A lower bound from overlapping impurity models for a 15-site piece of the square lattice in the Hubbard model

The sites, with one orbital each, lie on a square grid:

 1   2   3   4   5
 6   7   8   9  10
11  12  13  14  15

The 22 nearest-neighbour bonds are 1–2–3–4–5, 6–7–8–9–10, 11–12–13–14–15, 1–6, 2–7, 3–8, 4–9, 5–10, 6–11, 7–12, 8–13, 9–14 and 10–15. The Hamiltonian is H = −t Σ hᵢⱼ + Σ εᵢnᵢ + U Σ nᵢ↑nᵢ↓, where hᵢⱼ = Σσ (c†ᵢσ cⱼσ + h.c.) hops along a bond. Here t = 1 and U = 2, so energies are in units of t. The site energy εᵢ is 2 on sites 6 and 10, and 0 elsewhere.

We bound E₀, the lowest energy of this finite lattice model with 15 electrons, by writing H as small impurity models plus free electrons.

Bounds are rounded outwards (lower ones down, upper ones up). Gaps and their percentages come from the printed numbers.

The one-electron levels are −3.048, −2.103, −1.732, −1 (twice), −0.180, −0.146, 0, 0.463, 1 (twice), 1.732, 2.231, 3.249 and 3.533, so 15 free electrons leave an open shell, with one in the orbital at 0. The best determinant found gives −10.683 and a matrix-product state of bond dimension 320 gives E₀ ≤ −11.405. The difference, 0.722, serves as the correlation energy.

Let P be the spin-summed density matrix of free electrons at a temperature τ. For τ = 0.3, the best of seven tried for single sites, the chemical potential is 0.17 and the occupations, each rounded from its full value, are over 1.99 (×3), 1.96 (×2), 1.53, 1.48, 1.28, 0.55, 0.12 (×2), 0.01 and under 0.01 (×3). In P, site i is tied to just one other orbital, its bath fᵢ ∝ Σ Pᵢⱼcⱼ over j ≠ i. Since 2n↑n↓ = (n − 1)² + (n − 1), we take from H, for each site, the two-orbital piece (nᵢ − 1)² − vΣσ(c†ᵢσfᵢσ + h.c.) + a(nᵢ − 1) + b(Σσ f†ᵢσfᵢσ − 1), with fᵢ normalized. What remains has no interaction, and the lowest energies of all the parts add up to a lower bound, although the fᵢ overlap. A piece's lowest energy is taken over all electron numbers. Below, fᵢ is row i of 100P, rounded and without its smallest entries, for the first of the equivalent sites; v, a and b are tuned; and the slack is the piece's mean in the symmetry-averaged trial state less its bound.

sites | fᵢ ∝ | v | a | b | energy ≥ | slack
1, 5, 11, 15 | 58c₂ + 40c₆ − 17c₈ − 17c₁₂ + 13c₁₄ + 9c₁₁ − 8c₃ − 6c₁₅ − 5c₄ + 5c₉ | 0.28 | −0.28 | 0.01 | −0.2623 | 0.122
2, 4, 12, 14 | 58c₁ + 48c₃ + 39c₇ − 18c₉ − 17c₁₁ + 14c₆ + 13c₁₅ − 9c₁₃ − 5c₅ − 5c₁₂ + 4c₁₄ − 3c₁₀ | 0.43 | −0.38 | −0.33 | −0.4958 | 0.074
3, 13 | 48c₂ + 48c₄ + 36c₈ − 12c₆ − 12c₁₀ − 9c₁₂ − 9c₁₄ − 8c₁ − 8c₅ − 8c₇ − 8c₉ + 4c₁₃ | 0.31 | −0.13 | 0.18 | −0.3107 | 0.125
6, 10 | 40c₁ + 40c₁₁ + 25c₇ + 14c₂ + 14c₁₂ − 12c₃ − 12c₁₃ + 9c₉ + 4c₁₀ − 3c₄ − 3c₁₄ | 0.27 | 0.89 | −0.05 | −0.3881 | 0.060
7, 9 | 42c₈ + 39c₂ + 39c₁₂ + 25c₆ − 18c₄ − 18c₁₄ + 9c₁₀ − 8c₃ − 8c₁₃ + 5c₅ + 5c₁₅ + 4c₉ | 0.28 | −0.17 | 0.16 | −0.2659 | 0.116
8 | 42c₇ + 42c₉ + 36c₃ + 36c₁₃ − 17c₁ − 17c₅ − 17c₁₁ − 17c₁₅ | 0.28 | −0.18 | −0.18 | −0.2531 | 0.127

The 15 pieces add up to at least −5.2149. H's one-body matrix less theirs has eigenvalues e = −2.041, −1.017, −0.548, −0.211, 0.283 (twice), 0.284, 0.285, 0.293, 0.463, 0.674, 1.212, 1.422, 2.367 and 2.772, and the remainder is Σ e(n − 1) over those orbitals, plus Σεᵢ + (U/2)(15 − 15) = 4. With 15 electrons Σ e(n − 1) is at least −12.171, so E₀ ≥ 4 − 12.171 − 5.2149 = −13.3859. The 15 pieces' slacks add up to 1.513, which is 76% of the 1.9809 between this and the upper bound.

With P unrounded, τ sets how far the baths reach. A piece can also be a bond with its baths (orthogonalized to it and each other), any one-body terms and tuned shares of U. Each bound is found and verified in about 0.2 s for sites and 0.8 s for bonds, and gaps are shares of the correlation energy.

τ | neighbours' share of Σ Pᵢⱼ², i ≠ j | E₀ ≥ from 15 sites | gap | E₀ ≥ from 22 bonds | gap
0.1 | 78% | −13.750 | 325% | −12.616 | 168%
0.2 | 82% | −13.491 | 289% | −12.498 | 151%
0.3 | 86% | −13.395 | 276% | −12.487 | 150%
0.5 | 91% | −13.428 | 280% | −12.541 | 157%
0.7 | 95% | −13.620 | 307% | −12.585 | 163%
1 | 97% | −13.849 | 339% | −12.654 | 173%
2 | 99.7% | −14.181 | 384% | −12.764 | 188%

Without baths, the bounds and gaps are −16.878 (758%) for sites, −15.779 (606%) for bonds, −14.714 (458%) for triples and −13.817 (334%) for connected sets of four. At best, −12.487 ≤ E₀ ≤ −11.405. At other U, the best of those temperatures give:

U | best determinant | E₀ ≤ | τ | E₀ ≥ from sites | gap | τ | E₀ ≥ from bonds | gap
4 | −5.565 | −6.730 | 0.7 | −10.169 | 295% | 1 | −8.340 | 138%
8 | −1.295 | −2.331 | 2 | −5.668 | 322% | 2 | −3.614 | 124%